Ising three-leg ladder, with J₁, J₂, J₃, J₄, J₅, J₆ and h

Each cell of an infinite three-leg ladder has spins a, b and c, each ±1. A prime marks a spin of the previous cell. The energy is the sum over cells of w = J₁(ab + bc) + J₂(aa′ + cc′) + J₃bb′ + J₄(ba′ + cb′) + J₅(aba′b′ + bcb′c′) + J₆(ac′ + ca′) − h(a + b + c). Bound the least energy per cell, E₀, over all sequences, for (J₁, J₂, J₃, J₄, J₅, J₆, h) = (−8, 1, 5, −5, 6, 3, 4), (1, −2, 1, 2, 1, 2, 4) and (3, 3, 2, 1, −2, −1, 5).

A sequence is a walk v → v′ on 8 states, the last cell, and w(x) is the cost of appending x. For any function u, u(v′) − u(v) telescopes, so E₀ ≥ min [w + u(v′) − u(v)] over all steps. Any cycle's mean cost is an upper bound, and the best u reaches the minimum mean cycle.

For (−8, 1, 5, −5, 6, 3, 4), no step is cheaper than appending +++ to −+−, so E₀ ≥ −16 − 2 + 5 − 12 − 6 − 12 = −43. Howard's policy iteration chooses one step p from each state, at first the cheapest. It keeps the best cycle, reroutes the states that miss it, and solves u(v) = w − (cycle mean) + u(v′) along p. The next round takes the steps of least w + u(v′). The table gives each round's p, after rerouting, and its u.

v | w(+++) | w(++−) | w(+−+) | w(+−−) | w(−++) | w(−+−) | w(−−+) | w(−−−) | p₁ | u₁ | p₂ | u₂ | p₃ | u₃ | p₄ | u₄
+++ | −13 | 1 | 3 | 9 | −9 | 5 | −1 | 5 | +++ | 0 | +−− | 16 | −++ | 8 | −++ | 0
++− | −33 | 9 | 7 | −7 | −17 | 25 | 15 | 1 | +++ | −20 | +−− | 0 | −++ | 0 | +++ | −52/5
+−+ | −37 | −19 | 47 | 9 | −9 | 9 | 19 | −19 | +++ | −24 | ++− | 2 | +++ | −7 | +++ | −72/5
+−− | −33 | −35 | 27 | 17 | 7 | 5 | 11 | 1 | ++− | −42 | ++− | −14 | ++− | −13 | ++− | −114/5
−++ | −23 | 3 | −3 | 15 | 9 | 35 | −27 | −9 | −−+ | −24 | −−+ | −8 | −−+ | −5 | −−+ | −68/5
−+− | −43 | 11 | 1 | −1 | 1 | 55 | −11 | −13 | +++ | −30 | +++ | −6 | +++ | −13 | +++ | −102/5
−−+ | −23 | 7 | 17 | −9 | −15 | 15 | 17 | −9 | +++ | −10 | +−− | −2 | +−− | 0 | +−− | −46/5
−−− | −19 | −9 | −3 | −1 | 1 | 11 | 9 | 11 | +++ | −6 | +−− | 6 | +−− | 8 | +−− | −6/5

Gaps are relative to the full range of the energy per cell, from the minimum to the maximum mean cycle, 388/5.
Round 1: repeating (+++) gives E₀ ≤ −13. The worst step, −−+ → +−−, gives E₀ ≥ −9 − 42 + 10 = −41, a gap of 36%.
Round 2: repeating (+−− ++−) gives E₀ ≤ −21. The worst step, +++ → −++, gives E₀ ≥ −9 − 8 − 16 = −33, a gap of 15%.
Round 3: repeating (−++ −−+ +−− ++−) gives E₀ ≤ −22. The worst step, ++− → +++, gives E₀ ≥ −33 + 8 = −25, a gap of 3.9%.
Round 4: repeating (−++ −−+ +−− ++− +++) gives E₀ ≤ −113/5. Take u = u₄. Then no excess Δ = w + u(v′) − u(v) + 113/5 is negative:

v | u | Δ(+++) | Δ(++−) | Δ(+−+) | Δ(+−−) | Δ(−++) | Δ(−+−) | Δ(−−+) | Δ(−−−)
+++ | 0 | 48/5 | 66/5 | 56/5 | 44/5 | 0 | 36/5 | 62/5 | 132/5
++− | −52/5 | 0 | 158/5 | 128/5 | 16/5 | 12/5 | 188/5 | 194/5 | 164/5
+−+ | −72/5 | 0 | 38/5 | 348/5 | 116/5 | 72/5 | 128/5 | 234/5 | 84/5
+−− | −114/5 | 62/5 | 0 | 58 | 198/5 | 194/5 | 30 | 236/5 | 226/5
−++ | −68/5 | 66/5 | 144/5 | 94/5 | 142/5 | 158/5 | 254/5 | 0 | 26
−+− | −102/5 | 0 | 218/5 | 148/5 | 96/5 | 152/5 | 388/5 | 114/5 | 144/5
−−+ | −46/5 | 44/5 | 142/5 | 172/5 | 0 | 16/5 | 132/5 | 198/5 | 108/5
−−− | −6/5 | 24/5 | 22/5 | 32/5 | 0 | 56/5 | 72/5 | 118/5 | 168/5

Δ vanishes along ++− → +++ → −++ → −−+ → +−− → ++−, which repeats (+++ −++ −−+ +−− ++−), so E₀ = (2J₁ + 2J₂ + J₃ + 10J₄ − 6J₅ − 2J₆ − 3h)/5 = −113/5. No other cycle ties. A cheapest fault, …(+++ −++ −−+ +−− ++−) −++ −−+ +−− ++− (+++ −++ −−+ +−− ++−)…, pays 12/5 on ++− → −++. Now vary J₆ alone. As E₀ is concave, certificates at the crossings and limits (not shown) prove the whole table.

a ground state | E₀ | range
(+++ +−+) | 2J₆ − 23 | J₆ ≤ 1/2
(++− −++ −−+ +−−) | −22 | 1/2 ≤ J₆ ≤ 3/2
(+++ −++ −−+ +−− ++−) | (−107 − 2J₆)/5 | 3/2 ≤ J₆ ≤ 4
(++− +−−) | −15 − 2J₆ | J₆ ≥ 4

For (1, −2, 1, 2, 1, 2, 4), no step is cheaper than appending −++ to −−+, so E₀ ≥ −4 − 1 − 4 − 2 − 4 − 4 = −19.

v | w(+++) | w(++−) | w(+−+) | w(+−−) | w(−++) | w(−+−) | w(−−+) | w(−−−) | p₁ | u₁
+++ | −3 | −3 | −9 | −1 | 1 | 1 | 3 | 11 | +−+ | 0
++− | −5 | −9 | −7 | −11 | 7 | 3 | 13 | 9 | +−− | 0
+−+ | −13 | −1 | −7 | 5 | −5 | 7 | 1 | 13 | +++ | −2
+−− | −11 | −11 | −9 | −1 | 5 | 5 | 7 | 15 | +++ | 0
−++ | −9 | −1 | −3 | 13 | −9 | −1 | −3 | 13 | +++ | 2
−+− | −11 | −7 | −1 | 3 | −3 | 1 | 7 | 11 | +++ | 0
−−+ | −15 | 5 | −5 | 15 | −19 | 1 | −1 | 19 | −++ | −6
−−− | −13 | −5 | −7 | 9 | −9 | −1 | 5 | 21 | +++ | −2

Round 1: repeating (+−+ +++) gives E₀ ≤ −11. Take u = u₁. Then no excess Δ = w + u(v′) − u(v) + 11 is negative:

v | u | Δ(+++) | Δ(++−) | Δ(+−+) | Δ(+−−) | Δ(−++) | Δ(−+−) | Δ(−−+) | Δ(−−−)
+++ | 0 | 8 | 8 | 0 | 10 | 14 | 12 | 8 | 20
++− | 0 | 6 | 2 | 2 | 0 | 20 | 14 | 18 | 18
+−+ | −2 | 0 | 12 | 4 | 18 | 10 | 20 | 8 | 24
+−− | 0 | 0 | 0 | 0 | 10 | 18 | 16 | 12 | 24
−++ | 2 | 0 | 8 | 4 | 22 | 2 | 8 | 0 | 20
−+− | 0 | 0 | 4 | 8 | 14 | 10 | 12 | 12 | 20
−−+ | −6 | 2 | 22 | 10 | 32 | 0 | 18 | 10 | 34
−−− | −2 | 0 | 8 | 4 | 22 | 6 | 12 | 12 | 32

Δ vanishes along +−+ → +++ → +−+, which repeats (+++ +−+), so E₀ = 2J₂ − J₃ − 2J₅ + 2J₆ − 2h = −11. The only other such cycles, (++− +−−) and (−++ −−+), share no state with it or each other, so there is no residual entropy. Now vary h ≥ 0 alone.

a ground state | E₀ | range
(++− +−−) | −11 | 0 ≤ h ≤ 4
(+++ +−+) | −3 − 2h | 4 ≤ h ≤ 12
(+++) | 9 − 3h | h ≥ 12

For (3, 3, 2, 1, −2, −1, 5), no step is cheaper than appending +++ to −−−, so E₀ ≥ 6 − 6 − 2 − 2 − 4 + 2 − 15 = −21.

v | w(+++) | w(++−) | w(+−+) | w(+−−) | w(−++) | w(−+−) | w(−−+) | w(−−−) | p₁ | u₁ | p₂ | u₂ | p₃ | u₃ | p₄ | u₄
+++ | −5 | −3 | −5 | 1 | −1 | 1 | 3 | 9 | +−− | 4 | +−− | 15 | ++− | 11 | ++− | 11
++− | −5 | 1 | −13 | 13 | −5 | 1 | −9 | 17 | +−+ | −2 | −−+ | 0 | −−+ | 0 | −−+ | 0
+−+ | −3 | −5 | −11 | 7 | −7 | −9 | 5 | 23 | +−+ | 0 | ++− | 9 | ++− | 9 | ++− | 9
+−− | −11 | 7 | −11 | 11 | −19 | −1 | 1 | 23 | −++ | −8 | −++ | 0 | −++ | 0 | −++ | 0
−++ | −7 | −9 | −11 | −9 | 1 | −1 | 17 | 19 | +−+ | 0 | ++− | 5 | ++− | 5 | ++− | 5
−+− | −7 | −5 | −19 | 3 | −3 | −1 | 5 | 27 | +−+ | −8 | +−+ | 4 | +−+ | 4 | +−+ | 4
−−+ | −13 | −19 | −9 | 5 | 3 | −3 | 11 | 25 | ++− | −10 | ++− | −5 | ++− | −5 | ++− | −5
−−− | −21 | −7 | −9 | 9 | −9 | 5 | 7 | 25 | ++− | 2 | +++ | 8 | ++− | 7 | +++ | 4

Gaps are relative to the full range, 39.
Round 1: repeating (+−+) gives E₀ ≤ −11. The worst step, −−− → +++, gives E₀ ≥ −21 + 4 − 2 = −19, a gap of 21%.
Round 2: repeating (−−+ ++−) gives E₀ ≤ −14. The worst step, +++ → ++−, gives E₀ ≥ −3 − 15 = −18, a gap of 10%.
Round 3: repeating (−−+ ++−) gives E₀ ≤ −14. The worst step, −−− → +++, gives E₀ ≥ −21 + 11 − 7 = −17, a gap of 7.7%.
Round 4: repeating (−−+ ++−) gives E₀ ≤ −14. Take u = u₄. Then no excess Δ = w + u(v′) − u(v) + 14 is negative:

v | u | Δ(+++) | Δ(++−) | Δ(+−+) | Δ(+−−) | Δ(−++) | Δ(−+−) | Δ(−−+) | Δ(−−−)
+++ | 11 | 9 | 0 | 7 | 4 | 7 | 8 | 1 | 16
++− | 0 | 20 | 15 | 10 | 27 | 14 | 19 | 0 | 35
+−+ | 9 | 13 | 0 | 3 | 12 | 3 | 0 | 5 | 32
+−− | 0 | 14 | 21 | 12 | 25 | 0 | 17 | 10 | 41
−++ | 5 | 13 | 0 | 7 | 0 | 15 | 12 | 21 | 32
−+− | 4 | 14 | 5 | 0 | 13 | 12 | 13 | 10 | 41
−−+ | −5 | 17 | 0 | 19 | 24 | 27 | 20 | 25 | 48
−−− | 4 | 0 | 3 | 10 | 19 | 6 | 19 | 12 | 39

Δ vanishes along −−+ → ++− → −−+, which repeats (++− −−+), so E₀ = 2J₅ + 2J₆ − 2J₂ − J₃ = −14. The only other such cycles, (+−+ −+−) and (+−− −++), share no state with it or each other, so there is no residual entropy. Now vary h ≥ 0 alone.

a ground state | E₀ | range
(++− −−+) | −14 | 0 ≤ h ≤ 8
(+++) | 10 − 3h | h ≥ 8